The transverse-field Ising model on a 6-site fragment of the face-centred cubic lattice, at Γ = 4

With Pauli matrices on 6 sites, H = C − Γ Σ Xᵢ and C = Σ J ZᵢZⱼ over 8 bonds:
J = 2 on 5–6
J = 1 on 1–2, 2–3, 2–5, 2–6, 3–4, 3–5, 3–6
Bound the lowest energy E₀.

Bounds are rounded outwards (lower ones down, upper ones up), and the values g(b) are rounded down before they are summed. Errors come from the printed bounds.

C is least, −5, in 4 configurations, such as {1,3,5} down, which frustrates 2–6, 3–5. So −5 − 6×4 = −29 ≤ E₀ ≤ −24, the energy with every X = 1. Give each site half of its bonds' energy, of size at most ½Σ|J|. Xᵢ anticommutes with that, so E₀ ≥ −2×√(4² + 0.5²) − 4×√(4² + 2²) ≥ −25.951.

No off-diagonal element is positive, so E₀ ≥ min Hψ/ψ over configurations, for any ψ > 0 (Barta). Take ψ = r^(C/2) with r = 0.895. If flipping site i raises C by 2bᵢ, then Hψ/ψ = Σ g(bᵢ) with g(b) = −b/2 − 4×0.895ᵇ, which is at least −4.567 at b = 4, −4.205 at 2, −4.08 at 1, −4 at 0, −3.97 at −1, −3.994 at −2, −4.235 at −4. The worst configuration at each value of C:
C | configurations | down spins of the worst | Hψ/ψ
−5 | 4 | {1,3,5} | 4g(2) + 2g(1) ≥ −24.98
−3 | 14 | {2,3,5} | g(4) + 2g(1) + 3g(0) ≥ −24.727
−1 | 20 | {1,3} | g(4) + 2g(1) + g(0) + 2g(−2) ≥ −24.715
1 | 14 | {2} | g(4) + g(1) + g(−1) + 3g(−2) ≥ −24.599
3 | 4 | {1,2} | g(2) + 2g(−1) + 3g(−2) ≥ −24.127
5 | 2 | {1,4} | 2g(1) + 2g(−2) + 2g(−4) ≥ −24.618
7 | 4 | {1} | g(1) + g(−1) + g(−2) + 3g(−4) ≥ −24.749
9 | 2 | {} | 2g(−1) + 4g(−4) ≥ −24.88
So Barta's bound is E₀ ≥ −24.98.

The eigenvector certifies −24.57561 ≤ E₀ ≤ −24.57560. It has mean X ≈ 0.98, and weight ≈ 0.11 on the 4 minima of C. Optimized Barta and Rayleigh bounds, with sizes counted after symmetry, and errors from that upper end relative to the 0.5756 that it gains below −24:
  log ψ ∝ C (1 parameter): −24.953 (66%) and −24.5725 (0.54%)
  a weight per bond (4 parameters): −24.711 (24%) and −24.57488 (0.13%)
  + ZᵢZⱼ at distance 2 (6 parameters): −24.609 (5.8%) and −24.57556 (<0.01%)
  + all ZᵢZⱼ (7 parameters): −24.603 (4.8%) and −24.57557 (<0.01%)
  + any function of each bᵢ (10 parameters): −24.5767 (0.19%) and −24.57560 (<0.01%)
Minimizing ⟨H⟩ subject only to ⟨O†O⟩ ≥ 0 needs no enumeration. It gives −24.5827 (1.2%; 24 moments) with O spanned by 1 and single Paulis, −24.5827 (1.2%; 39 moments) with bond ZZ too and −24.57561 (<0.01%; 130 moments, 0.1 s) with all bond strings.

The two simple lower bounds at other fields, each retuned, with wC shared out among the sites and the rest bounded by C's minimum:
Γ | w | anticommutation ≥ | r | Barta ≥ | E₀ ≤
0.25 | 0.1 | −6.30 | 0.521 | −5.54 | −5.15
1 | 0.4 | −10.17 | 0.722 | −8.53 | −7.68
3 | 1 | −20.51 | 0.8665 | −19.22 | −18.73
10 | 1 | −60.82 | 0.9533 | −60.42 | −60.25